One hole at infinite repulsion on a graph of seven sites and eleven bonds

Six electrons, at most one to a site, move with the hopping T for each spin, whose one-particle matrix is also called T. For this Hamiltonian H, enclose the lowest eigenvalue E₀, and compare it with the fully polarized states, for
  (a) T = −(c₁†c₂ + c₁†c₃ + c₁†c₄ + c₂†c₄ + c₂†c₅ + 2c₃†c₄ + c₃†c₅ + c₃†c₆ + 2c₄†c₅ + c₅†c₆ + c₆†c₇ + h.c.)
  (b) T = −(c₁†c₂ + c₁†c₃ + c₁†c₄ + c₂†c₄ + c₂†c₅ + c₃†c₄ + c₃†c₅ + c₃†c₆ + c₄†c₅ + c₅†c₆ + c₆†c₇ + h.c.)
  (c) T = −(c₁†c₂ + c₁†c₃ + c₁†c₄ + c₂†c₄ + c₂†c₅ + c₃†c₄ + c₃†c₅ + 3c₃†c₆ + c₄†c₅ + 3c₅†c₆ + c₆†c₇ + h.c.)

Bounds are rounded outwards (lower ones down, upper ones up). Percentages come from the rounded numbers as printed.

(a) Split a state by the hole's site. Each hop maps one part unitarily onto another, so by Cauchy–Schwarz the energy is at least that of one particle whose amplitudes are the parts' norms, with every hopping negative (Nagaoka). For a positive vector, the least ratio of image to vector bounds that matrix from below. The negative hoppings map (10, 10, 16, 19, 16, 8, 2) to (−45, −45, −72, −84, −72, −34, −8), so E₀ ≥ −9/2 = −4.5.

Among polarized electrons the hole moves with −T. For the hole's amplitudes x in a polarized state, xᵀ(3 − T)x = (1/3)(x₆ + 3x₇)² + (1/24)(3x₃ + 3x₅ + 8x₆)² + (1/3)(3x₁ + x₂ + x₃ + x₄)² + (1/24)(8x₂ − x₃ + 2x₄ + 3x₅)² + (1/36)(9x₃ + 7x₄ + 3x₅)² + (1/72)(7x₄ + 12x₅)² + (11/24)x₄², so no polarized state lies below −3.

Pair the electrons instead, in singlets (i,j) = (c†ᵢ↑c†ⱼ↓ + c†ⱼ↑c†ᵢ↓)/√2, and add up one pairing for each site of the hole:
hole | singlets | amplitude a
1 | (2,6)(3,4)(5,7) | −2
2 | (1,7)(3,6)(4,5) | −2
3 | (1,7)(2,6)(4,5) | 6
4 | (1,7)(2,6)(3,5) | 7
5 | (1,7)(2,6)(3,4) | 6
6 | (1,7)(2,4)(3,5) | −2
7 | (1,6)(2,4)(3,5) | 0
A hop moves one end of a singlet, and each loop of 2k sites by which two pairings differ gives their overlap a factor (−½)ᵏ⁻¹. The hops have the overlaps 1/4 on 1–2; −1/2 on 1–3, 1–4, 2–4, 2–5, 3–6, 5–6; 1 on 3–4, 3–5, 4–5, 6–7. So ⟨H⟩ = −2Σ |Tᵢⱼ|·overlap·aᵢaⱼ/Σ aᵢ² = −2(1 + 6 + 7 + 7 + 6 + 84 + 36 + 6 + 84 + 6)/133 = −486/133 ≤ −3.6541, and no ground state is fully polarized.

Hence −4.5 ≤ E₀ ≤ −3.6541, a gap of 23% of the trial energy's depth below the spectrum's mean (at 0). Numerically (uncertified) E₀ ≈ −3.7972, so the lower bound has 83% of the slack.

(b) The negative hoppings map (18, 18, 22, 23, 22, 14, 4) to (−63, −63, −77, −80, −77, −48, −14), so E₀ ≥ −7/2 = −3.5.

For the hole's amplitudes x in a polarized state, xᵀ(2 − T)x = (1/2)(x₆ + 2x₇)² + (1/6)(2x₃ + 2x₅ + 3x₆)² + (1/2)(2x₁ + x₂ + x₃ + x₄)² + (1/6)(3x₂ − x₃ + x₄ + 2x₅)² + (2/3)(x₃ + x₄ + x₅)² + (2/3)x₄², so no polarized state lies below −2.

Pair the electrons instead:
hole | singlets | amplitude a
1 | (2,4)(3,7)(5,6) | 2
2 | (1,7)(3,6)(4,5) | 4
3 | (1,7)(2,4)(5,6) | 4
4 | (1,7)(2,5)(3,6) | 3
5 | (1,7)(2,4)(3,6) | 6
6 | (1,7)(2,4)(3,5) | 5
7 | (1,6)(2,4)(3,5) | 2
The hops have the overlaps 1/4 on 1–2, 1–4; 1 on 1–3, 2–4, 2–5, 3–5, 3–6, 4–5, 5–6, 6–7; −1/2 on 3–4. So ⟨H⟩ = −2(2 + 8 + 3/2 + 12 + 24 − 6 + 24 + 20 + 18 + 30 + 10)/110 = −287/110 ≤ −2.6090, and no ground state is fully polarized.

Hence −3.5 ≤ E₀ ≤ −2.6090, a gap of 34% of the trial energy's depth below the spectrum's mean (at 0). Numerically E₀ ≈ −2.9211, so the lower bound has 65% of the slack.

(c) The negative hoppings map (5, 5, 13, 7, 13, 15, 3) to (−25, −25, −70, −36, −70, −81, −15), so E₀ ≥ −27/5 = −5.4.

For the hole's amplitudes x in a polarized state, xᵀ(9/2 − T)x = (1/18)(2x₆ + 9x₇)² + (1/1386)(54x₃ + 54x₅ + 77x₆)² + (1/18)(9x₁ + 2x₂ + 2x₃ + 2x₄)² + (1/1386)(77x₂ − 4x₃ + 14x₄ + 18x₅)² + (9/5698)(37x₃ + 14x₄ − 18x₅)² + (45/9842)(14x₄ + 19x₅)² + (1225/418)x₄², so no polarized state lies below −9/2.

Pair the electrons instead:
hole | singlets | amplitude a
1 | (2,3)(4,7)(5,6) | 1
2 | (1,5)(3,6)(4,7) | 1
3 | (1,2)(4,7)(5,6) | 5
4 | (1,2)(3,5)(6,7) | −1
5 | (1,2)(3,6)(4,7) | 5
6 | (1,2)(3,5)(4,7) | 6
7 | (1,2)(3,5)(4,6) | 1
The hops have the overlaps −1/2 on 1–2, 3–4, 4–5; 1 on 1–3, 2–5, 3–5, 3–6, 5–6, 6–7; 1/4 on 1–4, 2–4. So ⟨H⟩ = −2(−1/2 + 5 − 1/4 − 1/4 + 5 + 5/2 + 25 + 90 + 5/2 + 90 + 6)/90 = −5, and no ground state is fully polarized.

Hence −5.4 ≤ E₀ ≤ −5, a gap of 8.0% of the trial energy's depth below the spectrum's mean (at 0). Numerically E₀ ≈ −5.0703, so the lower bound has 82% of the slack.